Exactly solvable pieces for the spin-5/2 Heisenberg model on the frustrated bilayer kagome lattice, J = (1/4, 1, 1/2)

Spins 5/2 sit on the infinite frustrated bilayer kagome lattice. Its 2D cell has six sites (A1 to A6), and A3(−1,1) is A3 shifted by (−1,1) cells. Each cell's 27 bonds form three symmetry classes:
class 1, J₁ = 1/4: A1–A3, A1–A3(−1,1), A1–A5, A1–A5(0,1), A2–A4, A2–A4(1,−1), A2–A6, A2–A6(1,0), A3–A5, A3–A5(1,0), A4–A6, A4–A6(0,1) (in a layer, making separate nets)
class 2, J₂ = 1: A1–A4, A2–A3, A5–A6 (rungs, making dimers)
class 3, J₃ = 1/2: A1–A2, A1–A2(−1,1), A1–A6, A1–A6(0,1), A2–A5, A2–A5(1,0), A3–A4, A3–A4(1,−1), A3–A6, A3–A6(1,0), A4–A5, A4–A5(0,1) (diagonals between the layers, making a connected net)
H = Σ J Sᵢ·Sⱼ counts each bond once, with ħ = 1. Bound the ground-state energy per site, e.

Decimal bounds are rounded outwards (lower ones down, upper ones up). Gaps and percentages come from the printed numbers.

Let cₖ be the mean of ⟨S·S⟩ over class k. The classes have 2, 1/2 and 2 bonds per site, so e = (1/2)c₁ + (1/2)c₂ + c₃. An operator inequality on a small piece, averaged over its symmetry copies, constrains c₁, c₂ and c₃ in any state. Minimizing e under such constraints gives a lower bound. A piece's sites are numbered as listed, and a sum of spins shares its letter with its quantum number.

Single bonds allow −35/4 ≤ c₁, c₂, c₃ ≤ 25/4, so e ≥ −35/2, with the optimum c = (−35/4, −35/4, −35/4).

Stars.
(a) On the four-arm star {A1, A2, A3, A4, A6}, K = S₂+S₃+S₄+S₅ and T = S₁+K give S₁·K = (1/2)T(T+1) − (1/2)K(K+1) − 35/8, with minimum −55/2 at (K, T) = (10, 15/2) (next −25 at (9, 13/2), then −45/2 at (8, 11/2)). Its bonds 1–3 (class 1), 1–4 (class 2) and 1–2, 1–5 (class 3) give c₁ + c₂ + 2c₃ ≥ −55/2, which the last optimum's −35 violates.
By (a), e = (1/2)(c₁ + c₂ + 2c₃) ≥ −55/4, now at c = (−25/4, −35/4, −25/4).

Simplices.
(b) On the tetrahedron {A1, A2, A3, A4}, T = S₁+S₂+S₃+S₄ gives S₁·S₂ + S₁·S₃ + S₁·S₄ + S₂·S₃ + S₂·S₄ + S₃·S₄ = (1/2)T(T+1) − 35/2, with minimum −35/2 at T = 0 (next −33/2 at 1, then −29/2 at 2). Its bonds 1–3, 2–4 (class 1), 1–4, 2–3 (class 2) and 1–2, 3–4 (class 3) give 2c₁ + 2c₂ + 2c₃ ≥ −35/2, which the last optimum's −85/2 violates.
(c) On the 6-site simplex {A1, A2, A3, A4, A5, A6}, T = S₁+…+S₆ gives (the sum of all pairs' products among S₁, S₂, S₃, S₄, S₅, S₆) = (1/2)T(T+1) − 105/4, with minimum −105/4 at T = 0 (next −101/4 at 1, then −93/4 at 2). Its six class-1, three class-2 and six class-3 bonds give 6c₁ + 3c₂ + 6c₃ ≥ −105/4, which the last optimum's −405/4 violates.
The new optimum also rests on a piece of an earlier kind.
(d) On the five-arm star {A1, A2, A4, A6, A6(0,1), A2(−1,1)}, K = S₂+…+S₆ and T = S₁+K give S₁·K = (1/2)T(T+1) − (1/2)K(K+1) − 35/8, with minimum −135/4 at (K, T) = (25/2, 10) (next −125/4 at (23/2, 9), then −115/4 at (21/2, 8)). Its bonds 1–3 (class 2) and 1–2, 1–4, 1–5, 1–6 (class 3) give c₂ + 4c₃ ≥ −135/4, which the last optimum's −135/4 just meets.
By (d), (b) and (c), e = (1/8)(c₂ + 4c₃) + (1/8)(2c₁ + 2c₂ + 2c₃) + (1/24)(6c₁ + 3c₂ + 6c₃) ≥ −135/32 − 35/16 − 35/32 = −15/2, now at c = (25/4, −35/4, −25/4).

Complete multipartite pieces.
(e) On the complete bipartite graph of 2 + 3 sites {A1, A3, A2, A4, A6}, K = S₁+S₂, L = S₃+S₄+S₅ and T = K+L give K·L = (1/2)T(T+1) − (1/2)L(L+1) − (1/2)K(K+1), with minimum −85/2 at (K, L, T) = (5, 15/2, 5/2) (next −39 at (5, 15/2, 7/2)). Its bonds 1–4, 2–3 (class 2) and 1–3, 1–5, 2–4, 2–5 (class 3) give 2c₂ + 4c₃ ≥ −85/2, which the last optimum's −85/2 just meets.
They gain nothing, as c = (25/4, −35/4, −25/4) still satisfies all 17 inequalities kept for these pieces. The others aren't listed here.

Pieces with weighted inner bonds gain nothing, as c = (25/4, −35/4, −25/4) still satisfies all 2191 inequalities kept for these pieces, which aren't listed here.

Trial states give upper bounds.
Put A2, A4 and A6 down and A1, A3 and A5 up in every cell. Then 0 of 12, 3 of 3 and 12 of 12 bonds are antiparallel, so c = (25/4, −25/4, −25/4) and e ≤ −25/4 = −6.25.
On each antiparallel bond, with i up and j down, now apply exp(−2iθ SˣᵢSʸⱼ), and write s = sin θ, u = cos θ. These gates commute, and a partner of spin S shortens a site's mean spin by u^(2S). Summing 2S over a site's partners gives m = 25. With g = uᵐ⁻¹, a gated bond's ⟨S·S⟩ is multiplied by gᵢgⱼ + s(gᵢ + gⱼ), and any other's by u^(2S) for each partner that its ends don't share:
  c₁ = (25/4)u²⁰
  c₂ = −(25/4)u⁴⁸ − (25/2)su²⁴
  c₃ = −(25/4)u⁴⁸ − (25/2)su²⁴
At s = 0.05, c ≈ (6.09550, −6.49209, −6.49209) and e ≤ −6.6903.

Each row keeps the pieces above it, except in the last column. Gaps run from the exact fractions above to the −6.6903 of the gated state, relative to its magnitude.
pieces added | inequalities kept for these pieces (the strongest for each left side) | e ≥ | gap | e ≥ from these and single bonds
single bonds | 6 | −17.5000 | 162% | −17.5000
stars | 19 | −13.7500 | 106% | −13.7500
simplices | 6 | −7.5000 | 12% | −7.5000
complete multipartite pieces | 17 | −7.5000 | 12% | −7.5000
pieces with weighted inner bonds | 2191 | −7.5000 | 12% | −7.5000
The last column also rests on:
  4c₁ + 3c₂ + 6c₃ ≥ −155/4, from equal weights on the complete multipartite graph of 1 + 1 + 2 + 2 sites {A2, A3, A1, A5, A4, A6}
  3c₁ + 3c₂ + 6c₃ ≥ −45, from weights 3 (1–2, 1–3, 1–4) and 1 (2–3, 2–4, 3–4) on the tetrahedron {A1, A2, A4, A6}
  for simplices, e = (1/2)(−c₁) + (1/6)(6c₁ + 3c₂ + 6c₃) ≥ −25/8 − 35/8 = −15/2
  for complete multipartite pieces, e = (1/16)(2c₂ + 4c₃) + (1/8)(4c₁ + 3c₂ + 6c₃) ≥ −85/32 − 155/32 = −15/2
  for pieces with weighted inner bonds, e = (1/6)(3c₁ + 3c₂ + 6c₃) ≥ −15/2
Of the inequalities kept in all rows together, 2226 aren't printed above, as no bound in the table needs them.

So −7.5000 ≤ e ≤ −6.6903. The gated state leaves slack 1.2896 in (d), 3.7226 in (b) and 4.3942 in (c). Multiplied by 1/8, 1/8 and 1/24, that is 20%, 57% and 23% of the gap of 0.8097. With e ≤ −6.6903, single bonds and the lettered inequalities force c₁ ≥ 4.630; c₂ ≤ −2.272; −7.870 ≤ c₃ ≤ −4.630.

Varying J₁ alone also uses:
  34c₁ ≥ −265/2, from weights 6 (1–2, 1–3, 1–4, 1–5) and 5 (2–3, 4–5) on the bow tie {A1, A3, A5, A5(0,1), A3(−1,1)}
The bound is then a broken line:
J₁ | optimal c | e ≥
0 to 1/2 | (25/4, −35/4, −25/4) | −85/8 + (25/2)J₁
1/2 to 2 | (−265/68, 15/4, −40/17) | −65/136 − (265/34)J₁